The lowest [3,1]Pᵉ level of four electrons on a many-valley donor of charge 6: Temple's bound with correlated Gaussians

In an isotropic effective-mass model, four electrons with spin and valley labels are bound to a fixed charge Z = 6. In the continuum and in effective hartree, H = Σᵢ(pᵢ²/2 − 6/rᵢ) + Σᵢ<ⱼ 1/rᵢⱼ. The sector [3,1]Pᵉ has an orbital function of Young symmetry [3,1] (three electrons can share an orbital, but not four), L = 1 and even parity, with multiplets at E₁ ≤ E₂ ≤ …. Enclose E₁.

Bounds and ranges are rounded outwards (lower ends down, upper ends up), with c and η rounded up, and ρ − U and ρ − E₁ down. The tables' gaps and shares come from the printed numbers.

Without repulsion [3,1]Pᵉ begins with 1s²2p² at −45; 1s²2p3p (two levels) at −42.5. With hydrogenic orbitals of charge ζ, the repulsion in 1s²2p² [3,1]Pᵉ is, in Slater integrals, F⁰(1s,1s) + 4F⁰(1s,2p) + 2G¹(1s,2p)/3 + F⁰(2p,2p) − F²(2p,2p)/5 = (5/8 + 236/243 + 224/6561 + 93/512 − 9/512)ζ ≤ 1.7944ζ. So E₁ ≤ (5/4)(ζ² − 12ζ) + 1.7944ζ, or −34.877 at ζ = 5.28. Temple's inequality needs a proved ρ ≤ E₂ above the trial energy U, and −42.5 falls 7.6 short of this one. Bazley's inequality 1/r₁₂ ≥ P(P r₁₂ P)⁻¹P gives solvable Hamiltonians below H, where P projects on pairs from a set of hydrogenic and compact Slater-type orbitals. All omitted orbitals of each l are lowered to the first of them (marked ≥) and feel no repulsion, so the lowest state that uses one is infinitely degenerate, and caps every bound.
orbitals | states | cap (core + omitted orbitals) | E₁ ≥ | E₂ ≥
no repulsion | – | – | −45 | −42.5
1s, 2p–3p | 17 | [2]S + ≥3d, ≥3d at −37.243 | −37.243 | −37.243
1s, 2p–5p, 3d | 348 | [2,1]P° + ≥6p at −35.945 | −36.865 | −36.049
1s, 2p–5p, 3d + 2 compact | 847 | [2,1]P° + ≥6p at −35.384 | −36.294 | −35.487
1s, 2p–5p, 3d + 5 compact | 2726 | [2,1]P° + ≥6p at −35.179 | −36.059 | −35.273
1s, 2p–5p, 3d + 14 compact | 25930 | [2,1]P° + ≥6p at −35.061 | −35.902 | −35.143
1s, 2p–6p, 3d–4d + 14 compact | 42292 | [2,1]P° + ≥7p at −34.927 | −35.896 | −35.137
We take ρ = −35.137.

Let ψ be a normalized sum of Gaussians exp(−Σ aᵢⱼ rᵢ·rⱼ) times one component of u × v, with u and v linear in the rᵢ, projected on [3,1]Pᵉ. Put U = ⟨H⟩, R = (H − U)ψ and σ = ‖R‖. No spectrum lies between E₁ and ρ, so ⟨(H − E₁)(H − ρ)⟩ ≥ 0, which is Temple's E₁ ≥ U − σ²/(ρ − U). Gaussians lack cusps, so it can pay to discount R at high momenta. Inserting a weight 1/(H + c) > 0 replaces σ² by (ρ + c)⟨R,(H + c)⁻¹R⟩. Split H into kinetic and potential energy, T + V. In this sector H ≥ −35.896, so a dilation gives 0.87T + V ≥ −35.896/0.87. Hence H + c ≥ 0.13(T + 4) for c = 41.78 ≥ 0.13 × 4 + 35.896/0.87. As (ρ + c)/0.13 ≤ 51.1, the weighted bound is E₁ ≥ U − 51.1η/(ρ − U), for any η ≥ ⟨R,(T + 4)⁻¹R⟩. In ball arithmetic, with gaps relative to a binding energy of about 1.31:
Gaussians | U | ρ − U | σ² | Temple | η | weighted | its gap | seconds
1 | −32.23 | not positive | 718 | no bound | 3.29 | no bound | – | 0.1
8 | −35.585 | 0.448 | 227 | −543 | 0.119 | −49.2 | 1000% | 1.4
30 | −35.768 | 0.631 | 124 | −233 | 0.0185 | −37.27 | 115% | 8.8
80 | −35.7883 | 0.651 | 49.3 | −111.6 | 0.00221 | −35.962 | 13% | 37
200 | −35.79049 | 0.653 | 17.0 | −61.9 | 2.28×10⁻⁴ | −35.8084 | 1.4% | 190
450 | −35.790692 | 0.653 | 5.88 | −44.80 | 2.78×10⁻⁵ | −35.79287 | 0.17% | 870

To get η, use 1/(T + 4) ≤ 2.61 Σ t·exp(−tT) over t = 0.1, 0.01, …. For three of the bases, here is ⟨R,exp(−tT)R⟩ with its rounded share of the sum. At all smaller t it's replaced by σ².
t | eight Gaussians | 80 Gaussians | 450 Gaussians
0.1 | 0.0718 (16%) | 6.66×10⁻⁴ (7.9%) | 6.79×10⁻⁶ (6.4%)
0.01 | 1.69 (37%) | 0.0282 (33%) | 3.10×10⁻⁴ (29%)
0.001 | 14.2 (31%) | 0.272 (32%) | 0.00329 (31%)
10⁻⁴ | 44.9 (9.9%) | 1.41 (17%) | 0.0178 (17%)
10⁻⁵ | – | 5.74 (6.8%) | 0.0786 (7.4%)
10⁻⁶ | – | 19.9 (2.4%) | 0.331 (3.1%)
the rest | 227 (5.6%) | 49.3 (0.65%) | 5.88 (6.2%)

The last bound loses 51.1 × 2.78×10⁻⁵/0.653 = 0.00218, where Temple's loses 5.88/0.653 = 9.00. Down the ladder the residual's effective kinetic energy σ²/η runs 220, 1900, 6700, 22000, 75000, 210000, against ⟨T⟩ ≈ 35.8. The earlier U lie 1.1, 1.7, 1.2, 1.1 and 0.89 times their η above the last U, whereas the bound has to allow for an error of 78.3η. The weighted bound first beats the comparison's −35.896 at 200 Gaussians. With ρ = −42.5, −37.243 or −36.049 there would be no bound. Choosing the share of T and c afresh, the last gap would be 0.34% with ρ = −35.487, 0.21% with ρ = −35.273, 0.17% with ρ = −35.143 and 0.15% if ρ reached −35.049, a separate upper bound on E₂.

Thus −35.79287 ≤ E₁ ≤ −35.790692, with the lower bound from the weighted column at 450 Gaussians. A core with L = 0 and even parity can't couple with a free electron to Pᵉ. The [3,1]Pᵉ continuum starts at the lowest [2,1]P° level of three electrons, which a separate calculation puts in [−34.4823, −34.4821]. So E₁ is bound by 1.3083 to 1.3108. By Eckart, at most (U − E₁)/(ρ − E₁) ≤ 0.00218/0.655 ≤ 0.0034 of ψ's weight is in other levels. Uncertified, ψ has ⟨rᵢ⟩ = 0.8237, ⟨rᵢⱼ⟩ = 1.345, ⟨1/rᵢ⟩ = 3.3023 and ⟨1/rᵢⱼ⟩ = 1.279, so ⟨V⟩ = −24 × 3.3023 + 6 × 1.279 ≈ −71.58.

The same method at other charges:
Z | ρ without repulsion | ρ with Bazley's | Gaussians | U | η | weighted
4 | −18.889 | −14.344 | 450 | −14.369222 | 2.34×10⁻⁵ | −14.3884
10 | −118.06 | −105.13 | 450 | −108.620716 | 3.32×10⁻⁵ | −108.62256
18 | −382.5 | −358.50 | 450 | −374.269745 | 5.92×10⁻⁵ | −374.27196